Gap of a frustration-free condensate with 3 modes

N bosons with annihilators a, b, c have the Hamiltonian H/N, where H = 2B₁†B₁ + 2B₂†B₂ + B₃†B₃ + B₄†B₄ + B₅†B₅ + 2B₆†B₆ and
B₁ = 2a² − ab
B₂ = a² − ac
B₃ = 4a² − b²
B₄ = 2ab − b²
B₅ = ab − bc
B₆ = 4ac − b²
Bound the least nonzero level Δ as N → ∞.

All bounds are rounded outwards (lower ones down, upper ones up). The percentage width comes from the printed bounds.

H is a sum of positive terms hᵢⱼ, one for each pair of particles. On monomials in the creation operators it acts by differentiation, and is an integer matrix. Two particles: H = [[52,−4,−2,−8,0], [−8,7,0,−4,−1], [−4,0,34,−16,0], [−8,−2,−8,8,0], [0,−1,0,0,1]] on a²,ab,ac,b²,bc; and H = 0 on any other pair. So a pair term has norm at most 54.012.

Upper bounds. A condensate φ on which every B vanishes has zero energy. Move one boson to an eigenvector of the weighted sum of ∇B∇Bᵀ/|φ|². That state is an eigenstate of H/N up to an error of order 1/√N, so each nonzero eigenvalue x is at least Δ. For example, by amplitudes a:b:c,
0:0:1 has [[34,0,0], [0,1,0], [0,0,0]], x(x − 1)(x − 34) = 0, so Δ ≤ 1.
1:2:1 has [[63,−38,13], [−38,27,−16], [13,−16,19]]/3, x(3x² − 109x + 514) = 0, so Δ ≤ (109 − √5713)/6 ≤ 5.570.

Lower bounds. H² sums products of pair terms that coincide (≥ 0), share one particle (T) or are disjoint (R ≥ 0). If T + tR ≥ κH for n particles and some fixed t, averaging over the n-subsets of N particles gives T + tR(n − 3)/(N − 3) ≥ κH(N − 2)/(n − 2). For large N the left side is at most H², so Δ ≥ κ/(n − 2). For n = 3, κ is the least generalized eigenvalue away from the zero mode. On the class of connected states on which H acts:
a³,a²b,a²c,ab²,abc,ac²,b³,b²c,bc²: H = [[156,−8,−4,−8,0,0,0,0,0], [−24,66,0,−12,−3,0,−24,0,0], [−12,0,120,−16,−4,−4,0,−8,0], [−24,−12,−16,22,0,0,−12,−2,0], [0,−6,−8,0,42,0,−48,−4,−2], [0,0,−4,0,0,68,0,−16,0], [0,−8,0,−4,−8,0,24,0,0], [0,0,−8,−2,−2,−16,0,10,0], [0,0,0,0,−1,0,0,0,2]], T = [[16344,−1240,−760,−832,36,16,288,48,0], [−3720,1914,216,−332,−16,0,−576,28,6], [−2280,216,9424,−1520,−412,−408,384,−496,0], [−2496,−332,−1520,684,150,96,−276,80,0], [216,−32,−824,300,824,0,−1104,−148,−72], [48,0,−408,96,0,2312,0,−576,0], [288,−192,128,−92,−184,0,408,36,16], [144,28,−496,80,−74,−576,108,164,0], [0,6,0,0,−36,0,48,0,2]], κ = −8.807
That proves nothing.

Lower bounds on Δ as n grows. Knabe's version uses only the n-particle gap ε and the pair term's norm, and the other columns are κ/(n − 2):
n | largest matrix | gap ε of H ≥ | Knabe (ε − 54.012)/(n − 2) | t = 0 | t = 1 | t = 100 | seconds
3 | 9 | 2.059 | none | fails (≈ −8.8) | fails (≈ −8.8) | fails (≈ −8.8) | 0.01
4 | 14 | 2.979 | none | fails (≈ −4.8) | fails (≈ −4.5) | 0.245 | 0.02
5 | 20 | 3.947 | none | fails (≈ −3.2) | fails (≈ −2.6) | 0.844 | 0.02
7 | 35 | 5.943 | none | fails (≈ −1.8) | fails (≈ −0.57) | 0.959 | 0.03
10 | 65 | 8.951 | none | fails (≈ −0.82) | 0.826 | 0.977 | 0.04
15 | 135 | 13.95 | none | fails (≈ −0.13) | 0.913 | 0.987 | 0.09
25 | 350 | 23.96 | none | 0.404 | 0.953 | 0.9928 | 1

So 0.9928 ≤ Δ ≤ 1, a width of 0.72% of the upper bound. A worst state (uncertified) at n = 25, t = 100 has mean composition ≈0:4:96%, against 0:0:100% for the best condensate above.